Charge transfer with seven strictly correlated electrons on 9 sites of a square lattice

A finite lattice model has seven electrons, at most two per site. The sites are A (1,0), B (1,1), C (4,1), D (5,1), E (0,2), F (1,2), G (3,2), H (4,2), J (4,3):

    A
    B     C D
  E F   G H
          J

The Coulomb pair energy 60/r is rounded to w = 60, 42, 30, 27, 21, 20, 19, 17, 15, 15, 14, 12 at squared distances r² = 1, 2, 4, 5, 8, 9, 10, 13, 16, 17, 18, 26. A pair on one site has w = 90. For 0 ≤ x ≤ 1 the mean occupations are ρ = A 1.85 − x, B 0.75, C 0.65, D 0.1 + x, E x, F 0.55, G 1.65 − x, H 0.8, J 0.65. A plan is a mixture of configurations (lists of occupied sites) with these means, and V(x) is the least mean repulsion of any plan.

The pair energies are
   A  B  C  D  E  F  G  H  J
A 90 60 19 15 27 30 21 17 14
B    90 20 15 42 60 27 19 17
C       90 60 15 19 42 60 30
D          90 12 15 27 42 27
E             90 60 20 15 15
F                90 30 20 19
G                   90 60 42
H                      90 60
J                         90

Lower bounds. For a potential u on the sites, let c be the least of repulsion minus summed u over the 2304 configurations. Averaging over a plan gives V(x) ≥ c + Σ u_i ρ_i(x), a line of slope u_D + u_E − u_A − u_G. Each u below is optimal at the stated x, and a configuration that attains c is in brackets.
1. At x = 0, u = (88, 100, 62, 2, 0, 47, 135, 123, 50) has c = 739 − 658 = 81 (AABCGGJ) and Σuρ = 657.8 − 221x, so V ≥ 738.8 − 221x.
2. At x = 1, u = (0, 51, 57, 43, 4, 43, 52, 84, 17) has c = 567 − 224 = 343 (ABCDEGJ) and Σuρ = 267.3 − 5x, so V ≥ 610.3 − 5x.
3. Lines 1 and 2 cross at x ≈ 0.59, where u = (70, 80, 56, 8, 0, 42, 85, 83, 15) has c = 649 − 396 = 253 (AABDEGH) and Σuρ = 466.2 − 147x, so V ≥ 719.2 − 147x.
4. Lines 1 and 3 cross at x ≈ 0.26, where u = (86, 98, 65, 15, 0, 44, 103, 92, 31) has c = 741 − 574 = 167 (AABCFGH) and Σuρ = 564.25 − 174x, so V ≥ 731.25 − 174x.
5. Lines 2 and 3 cross at x ≈ 0.77, where u = (33, 52, 48, 0, 1, 43, 53, 75, 7) has c = 659 − 286 = 373 (AACEFGH) and Σuρ = 306.9 − 85x, so V ≥ 679.9 − 85x.
6. Lines 1 and 4 cross at x ≈ 0.16, where u = (88, 100, 51, 2, 0, 47, 108, 96, 34) has c = 739 − 577 = 162 (AABCGGJ) and Σuρ = 574.1 − 194x, so V ≥ 736.1 − 194x.
7. Lines 3 and 4 cross at x ≈ 0.45, where u = (86, 96, 63, 15, 0, 42, 101, 90, 31) has c = 739 − 564 = 175 (AABCGGJ) and Σuρ = 555.45 − 172x, so V ≥ 730.45 − 172x.
8. Lines 3 and 5 cross at x ≈ 0.63, where u = (41, 51, 56, 8, 0, 42, 85, 83, 15) has c = 599 − 288 = 311 (AACDFGJ) and Σuρ = 390.8 − 118x, so V ≥ 701.8 − 118x.
9. Lines 2 and 5 cross at x = 0.87, where u = (0, 54, 57, 9, 4, 46, 55, 84, 17) has c = 567 − 196 = 371 (ABCDEGJ) and Σuρ = 272.75 − 42x, so V ≥ 643.75 − 42x.
10. Lines 4 and 6 cross at x ≈ 0.24, where u = (88, 100, 49, 0, 2, 46, 105, 94, 34) has c = 739 − 569 = 170 (AABCGGJ) and Σuρ = 565.5 − 191x, so V ≥ 735.5 − 191x.
11. Lines 5 and 8 cross at x ≈ 0.66, where u = (41, 51, 56, 8, 0, 42, 61, 83, 15) has c = 599 − 264 = 335 (AACDFGJ) and Σuρ = 351.2 − 94x, so V ≥ 686.2 − 94x.
12. Lines 5 and 9 cross at x ≈ 0.84, where u = (31, 50, 53, 5, 0, 42, 51, 80, 13) has c = 633 − 269 = 364 (AADEFHH) and Σuρ = 309.5 − 77x, so V ≥ 673.5 − 77x.
13. Lines 2 and 9 cross at x ≈ 0.90, where u = (0, 54, 57, 42, 4, 46, 55, 84, 17) has c = 567 − 229 = 338 (ABCDEGJ) and Σuρ = 276.05 − 9x, so V ≥ 614.05 − 9x.
14. Lines 2 and 13 cross at x ≈ 0.94, where u = (0, 53, 57, 43, 4, 45, 54, 84, 17) has c = 567 − 228 = 339 (ABCDEGJ) and Σuρ = 273.2 − 7x, so V ≥ 612.2 − 7x.

Upper bounds. At both ends, and wherever the highest line changes, a plan attains it:
x = 0: 0.25 AABCGGJ + 0.15 AABFGHH + 0.15 ABCFGHJ + 0.1 AABDGGH + 0.1 AABGGHJ + 0.1 AACFGGH + 0.1 AACFGGJ + 0.05 AACFGHJ costs 0.25·739 + 0.15·785 + 0.15·686 + 0.1·752 + 0.1·800 + 0.1·759 + 0.1·686 + 0.05·674 = 738.8.
Lines 1 and 6, x = 2.7/27 = 0.1: 0.25 AABCGGJ + 0.15 AABFGHH + 0.15 AACFGHJ + 0.15 ABCFGHJ + 0.1 AABDGGH + 0.1 AACFGGJ + 0.1 ABDEGGH costs 0.25·739 + 0.15·785 + 0.15·674 + 0.15·686 + 0.1·752 + 0.1·686 + 0.1·664 = 716.7.
Lines 6 and 10, x = 0.6/3 = 0.2: 0.25 AABCGGJ + 0.25 AACFGHJ + 0.2 ABDEGGH + 0.15 ABCFGHJ + 0.1 AABDFGH + 0.05 AABFGHH costs 0.25·739 + 0.25·674 + 0.2·664 + 0.15·686 + 0.1·691 + 0.05·785 = 697.3.
Lines 10 and 4, x = 4.25/17 = 0.25: 0.25 AACFGHJ + 0.2 AABCGGJ + 0.2 ABDEGGH + 0.15 AABDFGH + 0.15 ABCFGHJ + 0.05 ABCEGHJ costs 0.25·674 + 0.2·739 + 0.2·664 + 0.15·691 + 0.15·686 + 0.05·642 = 687.75.
Lines 4 and 7, x = 0.8/2 = 0.4: 0.25 AACFGHJ + 0.2 ABCEGHJ + 0.2 ABDEGGH + 0.15 AABDFGH + 0.15 ABCDFGJ + 0.05 AABCGGJ costs 0.25·674 + 0.2·642 + 0.2·664 + 0.15·691 + 0.15·609 + 0.05·739 = 661.65.
Lines 7 and 3, x = 11.25/25 = 0.45: 0.25 AACFGHJ + 0.2 ABCDFGJ + 0.2 ABCEGHJ + 0.2 ABDEGGH + 0.1 AABDFGH + 0.05 AABDEGH costs 0.25·674 + 0.2·609 + 0.2·642 + 0.2·664 + 0.1·691 + 0.05·649 = 653.05.
Lines 3 and 8, x = 17.4/29 = 0.6: 0.3 ABCDFGJ + 0.15 AACEFGH + 0.15 ABDEGHH + 0.15 ABDEGHJ + 0.1 AACFGHJ + 0.05 ABCDEGJ + 0.05 ABCEGHJ + 0.05 ABDEGGH costs 0.3·609 + 0.15·659 + 0.15·662 + 0.15·594 + 0.1·674 + 0.05·567 + 0.05·642 + 0.05·664 = 631.
Lines 8 and 11, x = 15.6/24 = 0.65: 0.3 ABCDFGJ + 0.2 ABDEGHJ + 0.15 AACEFGH + 0.15 ABDEGHH + 0.05 AACFGHJ + 0.05 ABCDEGJ + 0.05 ABCEGHJ + 0.05 ACDEFGH costs 0.3·609 + 0.2·594 + 0.15·659 + 0.15·662 + 0.05·674 + 0.05·567 + 0.05·642 + 0.05·626 = 625.1.
Lines 11 and 5, x = 6.3/9 = 0.7: 0.3 ABCDFGJ + 0.2 ABDEGHJ + 0.1 AACEFGH + 0.1 ABCEGHJ + 0.1 ABDEGHH + 0.1 ACDEFGH + 0.05 AADEFHH + 0.05 ABCDEGJ costs 0.3·609 + 0.2·594 + 0.1·659 + 0.1·642 + 0.1·662 + 0.1·626 + 0.05·633 + 0.05·567 = 620.4.
Lines 5 and 12, x = 6.4/8 = 0.8: 0.2 ABCDFGJ + 0.2 ABDEGHJ + 0.2 ACDEFGH + 0.15 ABCDEGJ + 0.1 ABCEGHJ + 0.1 ABDEFHH + 0.05 AADEFHH costs 0.2·609 + 0.2·594 + 0.2·626 + 0.15·567 + 0.1·642 + 0.1·652 + 0.05·633 = 611.9.
Lines 12 and 9, x = 29.75/35 = 0.85: 0.2 ABCDEGJ + 0.2 ABDEGHJ + 0.2 ACDEFGH + 0.15 ABDEFHH + 0.1 ABCDFGJ + 0.05 ABCDFHJ + 0.05 ABCEGHJ + 0.05 ACDEFGJ costs 0.2·567 + 0.2·594 + 0.2·626 + 0.15·652 + 0.1·609 + 0.05·638 + 0.05·642 + 0.05·559 = 608.05.
Lines 9 and 13, x = 29.7/33 = 0.9: 0.25 ABCDEGJ + 0.2 ABDEGHJ + 0.2 ACDEFGH + 0.15 ABDEFHH + 0.05 ABCDFGJ + 0.05 ABCDFHJ + 0.05 ACDEFGJ + 0.05 BCDEFHJ costs 0.25·567 + 0.2·594 + 0.2·626 + 0.15·652 + 0.05·609 + 0.05·638 + 0.05·559 + 0.05·642 = 605.95.
Lines 13 and 14, x = 1.85/2 = 0.925: 0.25 ABCDEGJ + 0.175 ABDEGHJ + 0.175 ACDEFGH + 0.15 ABDEFHH + 0.1 ACDEFGJ + 0.075 ABCDFHJ + 0.05 BCDEFHJ + 0.025 BBDDEGH costs 0.25·567 + 0.175·594 + 0.175·626 + 0.15·652 + 0.1·559 + 0.075·638 + 0.05·642 + 0.025·673 = 605.725.
Lines 14 and 2, x = 1.9/2 = 0.95: 0.3 ABCDEGJ + 0.15 ABDEFHH + 0.15 ABDEGHJ + 0.15 ACDEFGH + 0.1 BCDEFHJ + 0.05 ABCDFHJ + 0.05 ACDEFGJ + 0.05 ADDEFGH costs 0.3·567 + 0.15·652 + 0.15·594 + 0.15·626 + 0.1·642 + 0.05·638 + 0.05·559 + 0.05·612 = 605.55.
x = 1: 0.35 ABCDEGJ + 0.15 ABDEFHH + 0.15 BCDEFHJ + 0.1 ABDEGHJ + 0.1 ACDEFGH + 0.1 ADDEFGH + 0.05 ACDEFHJ costs 0.35·567 + 0.15·652 + 0.15·642 + 0.1·594 + 0.1·626 + 0.1·612 + 0.05·591 = 605.3.
Mixing neighbouring plans attains it in between, so V is exact throughout. Its greatest sag below its end-to-end chord is 27.7, and relative to that the largest gap was 88% with 2 lines, 30% with 3 or 4, 5.9% with 5, 4.5% with 6 to 8, 1.2% with 9 to 11, 0.48% with 12 and 0.090% with 13.

At a kink two potentials are optimal, so their difference stops a combination of counts n from fluctuating:
x | slope | in every optimal plan
0.1 | −221 → −194 | 27n(GH) + 16n(J) + 11n(C) = 81, and also n(CGH) = 3
0.2 | −194 → −191 | 4n(E) + 2n(ABJ) + n(F) − n(G) = 6, and also n(FG) = 2
0.25 | −191 → −174 | 18n(C) + 17n(D) − n(J) = 17, and also n(CD) = 1
0.4 | −174 → −172 | n(ADEJ) = 3
0.45 | −172 → −147 | 16n(EF) + 9n(CDH) = 34
0.6 | −147 → −118 | n(AB) = 2
0.65 | −118 → −94 | n(G) = 1
0.7 | −94 → −85 | n(BEF) = 2
0.8 | −85 → −77 | 8n(J) + 7n(CDH) + n(EF) = 23, and also n(EFJ) = 2
0.85 | −77 → −42 | n(A) = 1
0.9 | −42 → −9 | n(D) = 1
0.925 | −9 → −7 | n(D) − n(BFG) = −1
0.95 | −7 → −5 | n(BFG) = 2
For any bias b between −77 and −42, V(x) − bx is least at x = 0.85.